A lower bound from overlapping impurity models for the cinnamyl radical in the Hubbard model

The molecule is C₉H₉, with the SMILES [CH2]C=Cc1ccccc1. Its nine carbons, numbered in that order, have one π orbital each, and the nine bonds are 1–2–…–9 and 4–9. The Hamiltonian is H = −t Σ hᵢⱼ + U Σ nᵢ↑nᵢ↓, where hᵢⱼ = Σσ (c†ᵢσ cⱼσ + h.c.) hops along a bond. Here t = 1 and U = 1, so energies are in units of t.

We bound E₀, the lowest energy of this finite lattice model with nine π electrons, by writing H as small impurity models plus free electrons.

Bounds are rounded outwards (lower ones down, upper ones up). Gaps and their percentages come from the printed numbers.

The Hückel levels are ±2.149, ±1.543, ±1 (twice) and 0, so nine free electrons leave an open shell, with one in the orbital at 0. The best determinant found gives −9.222 and a Lanczos vector of spin 1/2 over 15,876 determinants gives E₀ ≤ −9.365. The difference, 0.143, serves as the correlation energy.

Let P be the spin-summed density matrix of free electrons at a temperature τ. For τ = 0.2, the best of seven tried for single atoms, the chemical potential is 0.00 and the occupations, each rounded from its full value, are over 1.99 (×2), 1.99 (×2), 1.00, 0.01 (×2) and under 0.01 (×2). In P, atom i is tied to just one other orbital, its bath fᵢ ∝ Σ Pᵢⱼcⱼ over j ≠ i. Since n↑n↓ = 0.5(n − 1)² + 0.5(n − 1), we take from H, for each atom, the two-orbital piece 0.5(nᵢ − 1)² − vΣσ(c†ᵢσfᵢσ + h.c.), with fᵢ normalized. What remains has no interaction, and the lowest energies of all the parts add up to a lower bound, although the fᵢ overlap. A piece's lowest energy is 0.25 − √(0.0625 + 4v²). Below, fᵢ is row i of 100P, rounded and without its smallest entries, for the first of the equivalent atoms; v is tuned; and the slack is the piece's mean in the symmetry-averaged trial state less its bound.

atoms | fᵢ ∝ | v | energy ≥ | slack
1 | 77c₂ − 17c₄ + 5c₆ + 5c₈ | 0.22 | −0.2561 | 0.086
2 | 77c₁ + 60c₃ − 13c₅ − 13c₉ + 9c₇ | 0.77 | −1.3102 | 0.014
3 | 60c₂ + 52c₄ − 8c₆ − 8c₈ | 0.17 | −0.1721 | 0.091
4 | 56c₅ + 56c₉ + 52c₃ − 25c₇ − 17c₁ | 0.7 | −1.1722 | 0.013
5, 9 | 69c₆ + 56c₄ − 30c₈ − 13c₂ | 0.28 | −0.3633 | 0.047
6, 8 | 69c₅ + 64c₇ − 30c₉ − 8c₃ + 5c₁ | 0.71 | −1.1919 | 0.009
7 | 64c₆ + 64c₈ − 25c₄ + 9c₂ | 0.26 | −0.3270 | 0.048

The 9 pieces add up to at least −6.348. H's one-body matrix less theirs has eigenvalues e = ±1.160, ±0.553, ±0.002, ±0.001 and 0, and the remainder is Σ e(n − 1) over those orbitals. With 9 electrons Σ e(n − 1) is at least −3.433, so E₀ ≥ −3.433 − 6.348 = −9.781. The 9 pieces' slacks add up to 0.364, which is 88% of the 0.416 between this and the upper bound.

With P unrounded, τ sets how far the baths reach. A piece can also be a bond with its baths (orthogonalized to it and each other), any one-body terms and tuned shares of U. Each bound is found and verified in about 0.2 s for atoms and 0.9 s for bonds, and gaps are shares of the correlation energy.

τ | neighbours' share of Σ Pᵢⱼ², i ≠ j | E₀ ≥ from 9 atoms | gap | E₀ ≥ from 9 bonds | gap
0.1 | 91% | −9.770 | 283% | −9.531 | 116%
0.2 | 92% | −9.769 | 283% | −9.530 | 115%
0.3 | 93% | −9.770 | 283% | −9.524 | 111%
0.5 | 96% | −9.806 | 308% | −9.521 | 109%
0.7 | 98% | −9.874 | 356% | −9.533 | 117%
1 | 99% | −9.951 | 410% | −9.552 | 131%
2 | 99.9% | −10.042 | 473% | −9.574 | 146%

At τ = 0.5, the 10 connected triples with their baths (up to six orbitals, 31 s) give E₀ ≥ −9.410, a gap of 31%. Without baths, the bounds and gaps are −11.385 (1413%) for atoms, −10.790 (997%) for bonds, −10.041 (473%) for triples and −9.580 (150%) for connected sets of four. At best, −9.410 ≤ E₀ ≤ −9.365. At other U, the best of those temperatures give:

U | best determinant | E₀ ≤ | τ | E₀ ≥ from atoms | gap | τ | E₀ ≥ from bonds | gap
0.5 | −10.2990 | −10.3351 | 0.2 | −10.5494 | 594% | 0.3 | −10.4132 | 216%
2 | −7.125 | −7.668 | 0.5 | −8.424 | 139% | 0.7 | −7.934 | 49%
4 | −4.214 | −5.230 | 1 | −6.443 | 119% | 1 | −5.594 | 36%
8 | −2.211 | −2.952 | 2 | −4.098 | 155% | 2 | −3.254 | 41%